Rydberg blockade on a king's graph with vacancies (18 atoms), at detuning Δ = 0

18 atoms sit on a square grid of spacing 1 (dots are empty):
  1  2  3  4  .
  5  6  7  .  8
  9 10 11 12 13
 14 15 16 17 18
A radius of 1.6 blockades 45 pairs. No such pair may be doubly excited. In units of half the Rabi frequency, H = −Σ σˣᵢ − Δk on the allowed configurations, where k counts excited atoms and Δ = 0. Bound the lowest energy E₀.

Bounds, including those on Hψ/ψ, ⟨k⟩ and the cliques' levels, are rounded outwards (lower ones down, upper ones up). Widths come from the printed bounds.

Keeping the blockade only inside the cliques {1,2,5,6}, {3,4,7}, {8,13}, {9,10,14,15}, {11,12,16,17}, {18} enlarges the space, which can only lower the energy. Each clique is then a superatom whose drive grows as √size, with lowest level −√4 = −2, −√3 > −1.733, −√2 > −1.415 and −√1 = −1, so E₀ ≥ −3×2 − 1.733 − 1.415 − 1 = −10.148.

Off-diagonal elements are ≤ 0, so E₀ ≥ min Hψ/ψ for any ψ > 0 (Barta). The N(k) configurations with k excitations leave at most F(k) atoms free to be excited. Take ψ = 0.58ᵏ. Then Hψ/ψ (last column) is lowest for an excited set that leaves the most free:
k | N | such a set | its free atoms | F | −k/0.58 − 0.58F ≥
0 | 1 | {} | {1…18} | 18 | −10.44
1 | 18 | {1} | {3,4,7…18} | 14 | −9.85
2 | 108 | {8,18} | {1,2,3,5,6,7,9,10,11,14,15,16} | 12 | −10.41
3 | 267 | {1,3,8} | {9,10,11,14…18} | 8 | −9.82
4 | 269 | {1,3,8,18} | {9,10,11,14,15,16} | 6 | −10.38
5 | 94 | {1,3,8,9,18} | {11,16} | 2 | −9.79
6 | 9 | {1,3,8,9,11,18} | {} | 0 | −10.35
So this ψ gives E₀ ≥ −10.44. From above, ψ = 0.5ᵏ weights the rows by N×0.25ᵏ ≈ 1, 4.50, 6.75, 4.17, 1.05, 0.0918, 0.00220. The unrounded weights give ⟨k⟩ ≥ 2.003, so E₀ ≤ −(2/0.5)⟨k⟩ ≤ −8.01.

Now let ψ be any function of k. Barta gives E₀ ≥ −10.1 if every ratio r(k) = ψ(k+1)/ψ(k) has F(k)r(k) ≤ 10.1 − k/r(k−1). Rounding each down:
  r(0) = 10.1/18 → 0.5611
  r(1) = (10.1 − 1/0.5611)/14 → 0.5941
  r(2) = (10.1 − 2/0.5941)/12 → 0.5611
  r(3) = (10.1 − 3/0.5611)/8 → 0.5941
  r(4) = (10.1 − 4/0.5941)/6 → 0.5611
  r(5) = (10.1 − 5/0.5611)/2 → 0.5944
and finally 10.1 − 6/0.5944 ≈ 0.0058 ≥ 0. This is a tridiagonal eigenproblem with squared off-diagonals (k+1)F(k) = 18, 28, 36, 32, 30, 12. Rayleigh's upper bound replaces F(k) by its mean (k+1)N(k+1)/N(k), giving 18, 2²×108/18 ≈ 24.0, 3²×267/108 ≈ 22.3, 4²×269/267 ≈ 16.1, 5²×94/269 ≈ 8.74, 6²×9/94 ≈ 3.45.

Barta's and Rayleigh's bounds, each optimized separately, with parameters counted after symmetry and widths relative to the 8.2888 that driving provably gains:
  ψ(k), from the two tridiagonal eigenvalues (6 parameters): [−10.0996, −8.0399], 25%
  a factor per excited atom (18 parameters): [−9.5920, −8.2560], 16%
  × a function of k (23 parameters, 0.1 s): [−8.9760, −8.2649], 8.6%
  × a factor per free atom (38 parameters, 0.2 s): [−8.4302, −8.2870], 1.7%
  × pair factors at distance 2 in the blockade graph (83 parameters, 1 s): [−8.3723, −8.2877], 1.0%
  eigenvector (all 766 configurations): [−8.2889, −8.2888]

Eigenvectors also give E₀ ≥ −7.7445 at Δ = −0.25 and −8.8969 at 0.25. By concavity in Δ, the ground state's ⟨k⟩ lies between 4(8.2888 − 7.7445) = 2.1772 and 4(8.8969 − 8.2888) = 2.4324.